Ground-state bootstrap of a pair of double wells

On the whole of ℝ², with ħ = 1, H = ½(p_x² + p_y²) + V and
  V = −(x² + y²) + (x⁴ + y⁴) + 0.25(x − y)⁴.
Bound the ground energy E₀ on both sides.

Bounds, including derived ones, are rounded outwards (lower ones down, upper ones up). Widths, growth factors and percentages come from the printed numbers, and keep two significant digits.

Expanded, V = 1.25x⁴ − x³y + 1.5x²y² − xy³ + 1.25y⁴ − x² − y². The ground state is invariant under (x, y) → (−x, −y) and (x, y) → (y, x). The partial derivatives of V are
  V_x = 5x³ − 3x²y + 3xy² − y³ − 2x
  V_y = −x³ + 3x²y − 3xy² + 5y³ − 2y
Stationarity, ⟨[H, O]⟩ = 0, gives
  O = xp_x: ⟨p_x²⟩ = 5⟨x⁴⟩ − 3⟨x³y⟩ + 3⟨x²y²⟩ − ⟨xy³⟩ − 2⟨x²⟩
So E₀ = ⟨ε⟩, with ε = 3.75x⁴ − 3x³y + 4.5x²y² − 3xy³ + 3.75y⁴ − 2x² − 2y².

Every state has ⟨O†O⟩ ≥ 0, and the ground state also has ⟨O†[H, O]⟩ ≥ 0, as O cannot lower its energy. For O = ∂_x + W, with a polynomial W, these are ⟨P⟩ ≥ 0 and ⟨N⟩ ≥ 0, where
  P = xV_x + W² − W_x, N = ½V_xx − 2WV_x + 0.5|∇W|², and likewise in the other variables.

From below:
  O = ∂_x + 1.1x − 0.4y: P₁ = 5x⁴ − 3x³y + 3x²y² − xy³ − 0.79x² − 0.88xy + 0.16y² − 1.1
  O = ∂_y − 0.4x + 1.1y: P₂ = −x³y + 3x²y² − 3xy³ + 5y⁴ + 0.16x² − 0.88xy − 0.79y² − 1.1
  ε − 0.5P₁ − 0.5P₂ = 1.25x⁴ − x³y + 1.5x²y² − xy³ + 1.25y⁴ − 1.685x² + 0.88xy − 1.685y² + 1.1
This equals 0.3 + vᵀGv, where the positive pivots of G's Gaussian elimination show that it is a sum of squares:
  v = (y², xy, x², 1), G = [1.25, −0.5, 0.6, −0.8425; −0.5, 0.3, −0.5, 0.44; 0.6, −0.5, 1.25, −0.8425; −0.8425, 0.44, −0.8425, 0.8], pivots ≈ 1.3, 0.10, 0.29, 0.025
Hence E₀ ≥ 0.3.

From above:
  O = ∂_x + 2.8x − 0.2y: N₃ = −28x⁴ + 18.8x³y − 18x²y² + 6.8xy³ − 0.4y⁴ + 18.7x² − 3.8xy + 1.5y² + 2.94
  O = ∂_y − 0.2x + 2.8y: N₄ = −0.4x⁴ + 6.8x³y − 18x²y² + 18.8xy³ − 28y⁴ + 1.5x² − 3.8xy + 18.7y² + 2.94
  −ε − 0.16N₃ − 0.16N₄ = 0.794x⁴ − 1.096x³y + 1.26x²y² − 1.096xy³ + 0.794y⁴ − 1.232x² + 1.216xy − 1.232y² − 0.9408
This equals −1.64 + vᵀGv:
  v = (y², xy, x², 1), G = [0.794, −0.548, 0.34, −0.616; −0.548, 0.58, −0.548, 0.608; 0.34, −0.548, 0.794, −0.616; −0.616, 0.608, −0.616, 0.6992], pivots ≈ 0.79, 0.20, 0.16, 0.027
Hence E₀ ≤ 1.64.

Give weight 1 to x and y and weight 2 to each momentum. Both conditions, for all O up to a total weight, and stationarity, for products of two such O, form a semidefinite program in the moments. Its least and greatest ⟨H⟩ bound E₀, and its duals are checked exactly. The width between the bounds is relative to the zero-point energy, E₀ − min V ≈ 1.42.

constraints | free moments | lower | upper | width | seconds
⟨V⟩ with position moments only | 5 | −0.5001 | none | — | 0.02
weight 2, without ⟨O†[H, O]⟩ ≥ 0 | 5 | 0.33 | none | — | 0.02
weight 2 (8 operators) | 5 | 0.33 | 1.56 | 0.87 | 0.05
weight 3 (16 operators) | 10 | 0.911 | 1.05 | 0.098 | 0.07
weight 4 (30 operators) | 16 | 0.921978 | 0.9252 | 0.0023 | 0.2
weight 5 (50 operators) | 25 | 0.92205545 | 0.9220651 | 6.8×10⁻⁶ | 0.3
weight 6 (80 operators) | 35 | 0.92205574 | 0.92205584 | 7.0×10⁻⁸ | 0.8

Trial states give E₀ ≤ 0.993 (Hartree product) and E₀ ≤ 0.92205575 (44 oscillator states a variable). The bootstrap's upper bound passes the first at weight 4.

With constraints left out at weight 4, each bound's distance from the opposite end of the best interval, [0.92205574, 0.92205575], grows by the factor in brackets:

restriction | lower | upper
momenta appear in no product | 0.902 (×260) | 1.53 (×190)
no O above weight 2 mixes variables | 0.904 (×230) | 0.972 (×16)
⟨O†O⟩ only without momenta | 0.50 (×5400) | 1.13 (×66)
⟨O†[H, O]⟩ ≥ 0 only to weight 3, stationarity kept | 0.911 (×140) | 1.05 (×41)
⟨O†O⟩ only to weight 3 | 0.9138 (×110) | 0.975 (×17)

The same constraints bound other means. The further columns are uncertified.

mean of | certified at weight 4 | a loose optimum at weight 2, without ⟨O†[H, O]⟩ ≥ 0 | Hartree product state
x² | [0.3342, 0.3366] | 0.5103 | 0.30
xy | [0.0855, 0.0884] | 0.18 | 0 within 10⁻⁴
x⁴ | [0.2917, 0.2934] | 0.2779 | 0.24
p_x² | [0.8384, 0.8405] | 0.56 | 0.86

The loose optimum has ⟨x⁴⟩/⟨x²⟩² = 1.07, while the true ratio is in [2.574, 2.627]. A Gaussian with variances 0.28 and 0.28 gives E₀ ≤ 1.039, above the best upper bound by 8.2% of the zero-point energy. The harmonic approximation min V + ½Σω, with min V ≈ −0.5 and ω ≈ 2, 2, gives 1.5, which is provably too high.